Three-index conditions on a few orbitals: MgC, (6e, 8o)

The bond length is set to 2.11 Å. H is the Coulomb Hamiltonian of 6 electrons in the 8 natural orbitals of a ¹A₂ CASSCF/cc-pVDZ solution, with 6 inner orbitals (4 a₁, 1 b₁, 1 b₂) kept full. This finite model is defined by its integrals in double precision, and its lower bounds say nothing about the continuum.

Orbitals (C2v labels; main atomic weights; outer means beyond the valence shells):
1 (a₁): σ on C; C 2s 86%, Mg 3s 10%
2 (a₁): σ; Mg 3s 50%, C 2p 36%
3 (b₁), 4 (b₂): C 2pπ
5 (a₁): σ*; C 2p 56%, Mg 3s 32%
6 (b₁), 7 (b₂): π*; Mg 3p 74%, C 2p 11%, non-valence 15%
8 (a₁): outer C dδ

The determinant Φ with occupations |22020000⟩ lies at −237.1998 hartree. E is H's lowest singlet eigenvalue, in millihartree (mEh) from there, and −E will be called the correlation energy. On which orbitals must T1 and T2′ be imposed to mend the DQG lower bound?

Energy bounds are rounded outwards (lower ones down, upper ones up). The gaps and percentages that follow come from the printed numbers.

⟨H⟩ is linear in the one- and two-electron density matrices (the moments), so its minimum under conditions that every state obeys is a lower bound, here certified in interval arithmetic. The minimizing moments are called the optimum. With annihilators a, occupations n = a†a and their total N, ⟨B†B⟩ ≥ 0 for any linear combination B of monomials aa (D), a†a† (Q) or a†a (G). For aaa (T1) or a†aa (T2), the three-electron terms cancel in ⟨B†B + BB†⟩ ≥ 0. T2′ is ⟨B†B + CC†⟩ ≥ 0, where C is of type a†aa and B adds single annihilators to it. The moments are spin-invariant, and obey the sum rules ⟨X(N − 6)⟩ = ⟨XS_z⟩ = 0 for X = 1 or a†a.

Full CI (272 ¹A₂ functions) gives a state Ψ with the leading weights |22110000⟩ 0.837, |20112000⟩ 0.103, |21011100⟩ 0.012, |21101010⟩ 0.012, |22000110⟩ 0.0091, |12110001⟩ 0.0065 and occupations 1.975, 1.746, 0.978, 0.978, 0.246, 0.034, 0.034, 0.009. By symmetry Φ has no weight in it, so the correlation energy here includes a change of configuration. Another singlet lies only about 13 mEh higher, so an optimum may resemble a mixture of states more than Ψ. Ψ proves E ≤ −129.47 and is numerically exact, so a lower bound's gap to that is its own slack. DQG gives E ≥ −156.5 in 0.09 s, a gap of 27.03 mEh, or 21% of the correlation energy.

Restricted to k orbitals, T1 and T2′ are matrices with one row for each operator, or k(2k² − k + 1) spin-adapted rows. The DQG optimum, with (uncertified) occupations 1.942, 1.689, 0.997, 0.998, 0.270, 0.046, 0.046, 0.012, violates them by over 10⁻⁵ on 4 of the 28 pairs, 35 of the 56 triples and 67 of the 70 quadruples of orbitals. An eigenvalue is the least value of a condition's mean square over B with coefficients of norm 1. Each line below adds the conditions on one of the most violated sets to DQG, or on all sets of a size at once, as separate matrices.
orbitals | rows | lowest eigenvalue | E ≥ | DQG gap closed
{2,5} | 14 | −0.0039 | −156.5 | 0%
{1,7} | 14 | −0.0020 | −156.5 | 0%
{1,2,5} | 48 | −0.017 | −155.3 | 4.4%
{1,2,6} | 48 | −0.0071 | −156.3 | 0.7%
{1,2,7} | 48 | −0.0071 | −156.3 | 0.7%
{1,2,5,7} | 116 | −0.020 | −154.9 | 5.9%
{1,2,5,6} | 116 | −0.020 | −154.9 | 5.9%
{1,2,5,8} | 116 | −0.018 | −154.7 | 6.7%
{1,2,3,5} | 116 | −0.017 | −155.2 | 4.8%
all pairs | 392 | – | −156.4 | 0.4%
all triples | 2688 | – | −154.3 | 8.1%
all quadruples | 8120 | – | −150.8 | 21%

Now grow the best of those quadruples, 1 [σ on C], 2 [σ], 5 [σ*] and 8 [outer C dδ], by adding each time the orbital that exposes the lowest eigenvalue. The DQG optimum violates T1 on the set. Take B₁ = a₂↑a₁↓a₁↑, B₂ = a₅↓a₅↑a₂↑ and B₃ = a₅↑a₂↓a₂↑ (braces are anticommutators).
rounded mean of | Ψ | DQG
{B₁†, B₁} = n₁↑n₁↓n₂↑ + (1−n₁↑)(1−n₁↓)(1−n₂↑) = 1 − n₁↑ − n₁↓ − n₂↑ + n₁↑n₁↓ + n₁↑n₂↑ + n₁↓n₂↑ | 0.8588 | 0.8508
{B₂†, B₂} = n₂↑n₅↑n₅↓ + (1−n₂↑)(1−n₅↑)(1−n₅↓) | 0.0085 | 0.0151
{B₃†, B₃} = n₂↑n₂↓n₅↑ + (1−n₂↑)(1−n₂↓)(1−n₅↑) | 0.0049 | 0.0137
{B₁†, B₂} = [n₂↑ + (1−n₂↑)]a†₁↑a†₁↓a₅↓a₅↑ = a†₁↑a†₁↓a₅↓a₅↑ | −0.0361 | −0.0884
{B₁†, B₃} = [n₂↑ + (1−n₂↑)]a†₁↑a†₁↓a₅↑a₂↓ = a†₁↑a†₁↓a₅↑a₂↓ | −0.0007 | −0.0073
{B₂†, B₃} = −[n₂↑n₅↑ − (1−n₂↑)(1−n₅↑)]a†₅↓a₂↓ = (1 − n₂↑ − n₅↑)a†₅↓a₂↓ | 0.0002 | 0.0121
For B = B₁ + 8B₂ − 6B₃, the last column gives ⟨B†B + BB†⟩ = 0.8508 + 64×0.0151 + 36×0.0137 − 16×0.0884 + 12×0.0073 − 96×0.0121 = −0.1780, against 0.9908 in Ψ.
The DQG optimum violates T2′ on the set. Take B₁ = a†₂↓a₅↑a₂↑ and B₂ = a†₅↓a₅↑a₂↑.
rounded mean of | Ψ | DQG
{B₁†, B₁} = n₂↑(1−n₂↓)n₅↑ + (1−n₂↑)n₂↓(1−n₅↑) = n₂↓ − n₂↑n₂↓ + n₂↑n₅↑ − n₂↓n₅↑ | 0.0080 | 0.0089
{B₂†, B₂} = n₂↑n₅↑(1−n₅↓) + (1−n₂↑)(1−n₅↑)n₅↓ | 0.0045 | 0.0075
{B₁†, B₂} = −[n₂↑n₅↑ − (1−n₂↑)(1−n₅↑)]a†₅↓a₂↓ = (1 − n₂↑ − n₅↑)a†₅↓a₂↓ | 0.0002 | 0.0121
In the last column the cross term's size exceeds the Cauchy–Schwarz limit √(0.0089×0.0075) = 0.0082. For B = B₁ − B₂, ⟨B†B + BB†⟩ = 0.0089 + 0.0075 − 2×0.0121 = −0.0078, against 0.0121 in Ψ. With 116 rows on {1,2,5,8} (0.2 s), E ≥ −154.7: 6.7% of the DQG gap is closed.

Adding orbital 3, 4, 6 or 7 would expose an eigenvalue of −0.0045, −0.0045, −0.0052 or −0.0052, so 6 [π*] is next. The previous optimum violates T2′ on the enlarged set. Take B₁ = a†₁↓a₅↑a₂↑, B₂ = a†₆↓a₆↑a₂↑, B₃ = a†₂↓a₅↑a₂↑ and B₄ = a†₅↓a₅↑a₂↑.
rounded mean of | Ψ | optimum
{B₁†, B₁} = (1−n₁↓)n₂↑n₅↑ + n₁↓(1−n₂↑)(1−n₅↑) = n₁↓ − n₁↓n₂↑ − n₁↓n₅↑ + n₂↑n₅↑ | 0.0076 | 0.0188
{B₂†, B₂} = n₂↑n₆↑(1−n₆↓) + (1−n₂↑)(1−n₆↑)n₆↓ | 0.0162 | 0.0145
{B₃†, B₃} = n₂↑(1−n₂↓)n₅↑ + (1−n₂↑)n₂↓(1−n₅↑) | 0.0080 | 0.0134
{B₄†, B₄} = n₂↑n₅↑(1−n₅↓) + (1−n₂↑)(1−n₅↑)n₅↓ | 0.0045 | 0.0107
{B₁†, B₂} = [n₂↑ + (1−n₂↑)]a†₅↑a†₆↓a₆↑a₁↓ = a†₅↑a†₆↓a₆↑a₁↓ | 0.0001 | −0.0015
{B₁†, B₃} = −[n₂↑n₅↑ − (1−n₂↑)(1−n₅↑)]a†₂↓a₁↓ = (1 − n₂↑ − n₅↑)a†₂↓a₁↓ | 0.0000 | −0.0025
{B₁†, B₄} = −[n₂↑n₅↑ − (1−n₂↑)(1−n₅↑)]a†₅↓a₁↓ = (1 − n₂↑ − n₅↑)a†₅↓a₁↓ | 0.0005 | 0.0048
{B₂†, B₃} = [n₂↑ + (1−n₂↑)]a†₂↓a†₆↑a₆↓a₅↑ = a†₂↓a†₆↑a₆↓a₅↑ | 0.0004 | 0.0015
{B₂†, B₄} = [n₂↑ + (1−n₂↑)]a†₅↓a†₆↑a₆↓a₅↑ = a†₅↓a†₆↑a₆↓a₅↑ | −0.0042 | −0.0068
{B₃†, B₄} = −[n₂↑n₅↑ − (1−n₂↑)(1−n₅↑)]a†₅↓a₂↓ = (1 − n₂↑ − n₅↑)a†₅↓a₂↓ | 0.0002 | 0.0094
For B = B₁ − B₂ + 2B₃ − 3B₄, the last column gives ⟨B†B + BB†⟩ = 0.0188 + 0.0145 + 4×0.0134 + 9×0.0107 + 2×0.0015 − 4×0.0025 − 6×0.0048 − 4×0.0015 − 6×0.0068 − 12×0.0094 = −0.0122, against 0.0639 in Ψ. With 230 rows on {1,2,5,6,8} (0.2 s), E ≥ −154.3: 8.1% of the DQG gap is closed.

Adding orbital 3, 4 or 7 would expose an eigenvalue of −0.020, −0.0060 or −0.0085, so 3 [C 2pπ] is next. The previous optimum violates T1 on the enlarged set. Take B₁ = a₅↑a₃↑a₁↑, B₂ = a₆↑a₅↑a₂↑ and B₃ = a₆↑a₂↑a₁↑.
rounded mean of | Ψ | optimum
{B₁†, B₁} = n₁↑n₃↑n₅↑ + (1−n₁↑)(1−n₃↑)(1−n₅↑) = 1 − n₁↑ − n₃↑ − n₅↑ + n₁↑n₃↑ + n₁↑n₅↑ + n₃↑n₅↑ | 0.0577 | 0.0725
{B₂†, B₂} = n₂↑n₅↑n₆↑ + (1−n₂↑)(1−n₅↑)(1−n₆↑) | 0.0049 | 0.0149
{B₃†, B₃} = n₁↑n₂↑n₆↑ + (1−n₁↑)(1−n₂↑)(1−n₆↑) | 0.0096 | 0.0094
{B₁†, B₂} = −[n₅↑ + (1−n₅↑)]a†₁↑a†₃↑a₆↑a₂↑ = −a†₁↑a†₃↑a₆↑a₂↑ | −0.0025 | −0.0053
{B₁†, B₃} = [n₁↑ + (1−n₁↑)]a†₃↑a†₅↑a₆↑a₂↑ = a†₃↑a†₅↑a₆↑a₂↑ | 0.0185 | 0.0260
{B₂†, B₃} = −[n₂↑n₆↑ − (1−n₂↑)(1−n₆↑)]a†₅↑a₁↑ = (1 − n₂↑ − n₆↑)a†₅↑a₁↑ | −0.0010 | 0.0030
For B = B₁ + B₂ − 3B₃, the last column gives ⟨B†B + BB†⟩ = 0.0725 + 0.0149 + 9×0.0094 − 2×0.0053 − 6×0.0260 − 6×0.0030 = −0.0126, against 0.0390 in Ψ.
The previous optimum violates T2′ on the enlarged set. Take B₁ = a†₃↓a₂↑a₁↑, B₂ = a†₂↓a₃↑a₁↑ and B₃ = a†₁↓a₆↑a₁↑.
rounded mean of | Ψ | optimum
{B₁†, B₁} = n₁↑n₂↑(1−n₃↓) + (1−n₁↑)(1−n₂↑)n₃↓ = n₃↓ + n₁↑n₂↑ − n₁↑n₃↓ − n₂↑n₃↓ | 0.4358 | 0.4185
{B₂†, B₂} = n₁↑(1−n₂↓)n₃↑ + (1−n₁↑)n₂↓(1−n₃↑) | 0.0567 | 0.0741
{B₃†, B₃} = n₁↑(1−n₁↓)n₆↑ + (1−n₁↑)n₁↓(1−n₆↑) | 0.0076 | 0.0044
{B₁†, B₂} = −[n₁↑ + (1−n₁↑)]a†₂↑a†₂↓a₃↓a₃↑ = −a†₂↑a†₂↓a₃↓a₃↑ | −0.0001 | 0.0108
{B₁†, B₃} = −[n₁↑ + (1−n₁↑)]a†₁↓a†₂↑a₆↑a₃↓ = −a†₁↓a†₂↑a₆↑a₃↓ | −0.0186 | −0.0347
{B₂†, B₃} = −[n₁↑ + (1−n₁↑)]a†₁↓a†₃↑a₆↑a₂↓ = −a†₁↓a†₃↑a₆↑a₂↓ | −0.0036 | −0.0199
For B = B₁ + 2B₂ + 8B₃, the last column gives ⟨B†B + BB†⟩ = 0.4185 + 4×0.0741 + 64×0.0044 + 4×0.0108 − 16×0.0347 − 32×0.0199 = −0.1523, against 0.7358 in Ψ. With 402 rows on {1,2,3,5,6,8} (0.4 s), E ≥ −148.65: 29% of the DQG gap is closed.

Adding orbital 4 or 7 would expose an eigenvalue of −0.025 or −0.0096, so 4 [C 2pπ] is next. The previous optimum violates T2′ on the enlarged set. Take B₁ = a†₄↓a₅↑a₂↑, B₂ = a†₃↓a₄↑a₃↑, B₃ = a†₂↓a₄↑a₂↑ and B₄ = a†₁↓a₄↑a₁↑, with {B₁†, B₂} = {B₁†, B₄} = 0.
rounded mean of | Ψ | optimum
{B₁†, B₁} = n₂↑(1−n₄↓)n₅↑ + (1−n₂↑)n₄↓(1−n₅↑) = n₄↓ − n₂↑n₄↓ + n₂↑n₅↑ − n₄↓n₅↑ | 0.0063 | 0.0190
{B₂†, B₂} = n₃↑(1−n₃↓)n₄↑ + (1−n₃↑)n₃↓(1−n₄↑) | 0.0135 | 0.0176
{B₃†, B₃} = n₂↑(1−n₂↓)n₄↑ + (1−n₂↑)n₂↓(1−n₄↑) | 0.0118 | 0.0175
{B₄†, B₄} = n₁↑(1−n₁↓)n₄↑ + (1−n₁↑)n₁↓(1−n₄↑) | 0.0040 | 0.0052
{B₁†, B₃} = [n₂↑ + (1−n₂↑)]a†₂↓a†₅↑a₄↓a₄↑ = a†₂↓a†₅↑a₄↓a₄↑ | 0.0005 | −0.0156
{B₂†, B₃} = [n₄↑ + (1−n₄↑)]a†₂↓a†₃↑a₃↓a₂↑ = a†₂↓a†₃↑a₃↓a₂↑ | −0.0039 | −0.0092
{B₂†, B₄} = [n₄↑ + (1−n₄↑)]a†₁↓a†₃↑a₃↓a₁↑ = a†₁↓a†₃↑a₃↓a₁↑ | −0.0032 | −0.0036
{B₃†, B₄} = [n₄↑ + (1−n₄↑)]a†₁↓a†₂↑a₂↓a₁↑ = a†₁↓a†₂↑a₂↓a₁↑ | −0.0029 | −0.0052
For B = B₁ + B₂ + 2B₃ + 2B₄, the last column gives ⟨B†B + BB†⟩ = 0.0190 + 0.0176 + 4×0.0175 + 4×0.0052 − 4×0.0156 − 4×0.0092 − 4×0.0036 − 8×0.0052 = −0.0278, against 0.0334 in Ψ. With 644 rows on {1,2,3,4,5,6,8} (0.8 s), E ≥ −146.00: 39% of the DQG gap is closed.

Orbital 7 [π*] comes last. With 968 rows on {1,2,3,4,5,6,7,8} (1.9 s), E ≥ −132.72: 88% of the DQG gap is closed, and 3.25 mEh (2.5% of the correlation energy) is left.

Leaving one orbital out loses part of the full gain, from DQG to T1 and T2′ on all orbitals:
orbital | occupation in Ψ | E ≥ | share of the full gain lost
1 [σ on C] | 1.975 | −148.07 | 65%
2 [σ] | 1.746 | −150.9 | 76%
3 [C 2pπ] | 0.978 | −145.12 | 52%
4 [C 2pπ] | 0.978 | −145.12 | 52%
5 [σ*] | 0.246 | −144.77 | 51%
6 [π*] | 0.034 | −146.00 | 56%
7 [π*] | 0.034 | −146.00 | 56%
8 [outer C dδ] | 0.009 | −139.51 | 29%